Charge transfer with four strictly correlated electrons on 8 sites of a simple cubic lattice

A finite lattice model has four electrons, at most two per site. The sites are A (0,0,0), B (0,1,0), C (0,1,1), D (4,0,0), E (5,0,0), F (4,1,0), G (5,1,0), H (5,0,1). The screened pair energy 200 exp(−r/3)/r is rounded to w = 143, 88, 65, 13, 12, 11, 8, 7, 7 at squared distances r² = 1, 2, 3, 16, 17, 18, 25, 26, 27. A pair on one site has w = 290. For 0 ≤ x ≤ 1 the mean occupations are ρ = A x, B 0.3, C 0.2, D 0.9, E 0.5, F 1.2 − x, G 0.5, H 0.4. A plan is a mixture of configurations (lists of occupied sites) with these means, and V(x) is the least mean repulsion of any plan.

The pair energies are
    A   B   C   D   E   F   G   H
A 290 143  88  13   8  12   7   7
B     290 143  12   7  13   8   7
C         290  11   7  12   7   7
D             290 143 143  88  88
E                 290  88 143 143
F                     290 143  65
G                         290  88
H                             290

Lower bounds. For a potential u on the sites, let c be the least of repulsion minus summed u over the 266 configurations. Averaging over a plan gives V(x) ≥ c + Σ u_i ρ_i(x), a line of slope u_A − u_F. Each u below is optimal at the stated x, and a configuration that attains c is in brackets.
1. At x = 0, u = (1, 2, 0, 398, 312, 491, 312, 211) has c = 498 − 1295 = −797 (AEFF) and Σuρ = 1344.4 − 490x, so V ≥ 547.4 − 490x.
2. At x = 1, u = (57, 56, 0, 192, 156, 137, 100, 77) has c = 326 − 461 = −135 (ABDE) and Σuρ = 512.8 − 80x, so V ≥ 377.8 − 80x.
3. Lines 1 and 2 cross at x ≈ 0.41, where u = (2, 2, 0, 295, 289, 326, 289, 211) has c = 406 − 912 = −506 (ADFG) and Σuρ = 1030.7 − 324x, so V ≥ 524.7 − 324x.
4. Lines 1 and 3 cross at x ≈ 0.14, where u = (2, 2, 0, 295, 289, 387, 289, 211) has c = 406 − 973 = −567 (ADFG) and Σuρ = 1103.9 − 385x, so V ≥ 536.9 − 385x.
5. Lines 2 and 3 cross at x ≈ 0.60, where u = (3, 2, 0, 192, 156, 192, 155, 77) has c = 214 − 350 = −136 (ACDG) and Σuρ = 590.1 − 189x, so V ≥ 454.1 − 189x.
6. Lines 3 and 5 cross at x ≈ 0.52, where u = (2, 2, 0, 191, 185, 222, 185, 107) has c = 215 − 409 = −194 (ACEF) and Σuρ = 666.7 − 220x, so V ≥ 472.7 − 220x.

Upper bounds. At both ends, and wherever the highest line changes, a plan attains it:
x = 0: 0.4 DFGH + 0.2 BDEF + 0.1 BEFF + 0.1 CDEF + 0.1 CDFG + 0.1 DEFF costs 0.4·615 + 0.2·406 + 0.1·499 + 0.1·404 + 0.1·404 + 0.1·895 = 547.4.
Lines 1 and 4, x = 10.5/105 = 0.1: 0.4 DFGH + 0.3 BDEF + 0.1 AEFF + 0.1 CDEF + 0.1 CDFG costs 0.4·615 + 0.3·406 + 0.1·498 + 0.1·404 + 0.1·404 = 498.4.
Lines 4 and 3, x = 12.2/61 = 0.2: 0.3 BDEF + 0.3 DFGH + 0.2 CDEF + 0.1 ADFG + 0.1 AFGH costs 0.3·406 + 0.3·615 + 0.2·404 + 0.1·406 + 0.1·322 = 459.9.
Lines 3 and 6, x = 52/104 = 0.5: 0.3 ADGH + 0.3 BDEF + 0.2 CDEF + 0.1 ADFG + 0.1 AFGH costs 0.3·291 + 0.3·406 + 0.2·404 + 0.1·406 + 0.1·322 = 362.7.
Lines 6 and 5, x = 18.6/31 = 0.6: 0.4 ADGH + 0.3 BDEF + 0.1 ACEF + 0.1 ADFG + 0.1 CDEF costs 0.4·291 + 0.3·406 + 0.1·215 + 0.1·406 + 0.1·404 = 340.7.
Lines 5 and 2, x = 76.3/109 = 0.7: 0.4 ADGH + 0.3 BDEF + 0.1 ACDG + 0.1 ACEF + 0.1 ADEF costs 0.4·291 + 0.3·406 + 0.1·214 + 0.1·215 + 0.1·407 = 321.8.
x = 1: 0.4 ADGH + 0.2 ABDE + 0.1 ABEF + 0.1 ACDE + 0.1 ACDG + 0.1 ADEF costs 0.4·291 + 0.2·326 + 0.1·271 + 0.1·270 + 0.1·214 + 0.1·407 = 297.8.
Mixing neighbouring plans attains it in between, so V is exact throughout. Its greatest sag below its end-to-end chord is 59.9, and relative to that the largest gap was 77% with 2 lines, 18% with 3 or 4 and 4.0% with 5.

At a kink two potentials are optimal, so their difference stops a combination of counts n from fluctuating:
x | slope | in every optimal plan
0.1 | −490 → −385 | n(A) − 23n(EG) − 103n(D) − 104n(F) = −230, and also n(AD) = 1
0.2 | −385 → −324 | n(F) = 1
0.5 | −324 → −220 | n(ABC) = 1
0.6 | −220 → −189 | 31n(AD) + 30n(BC) + n(E) = 62, and also n(ADE) = 2
0.7 | −189 → −80 | 54n(AB) − 55n(FG) = −1
For any bias b between −189 and −80, V(x) − bx is least at x = 0.7.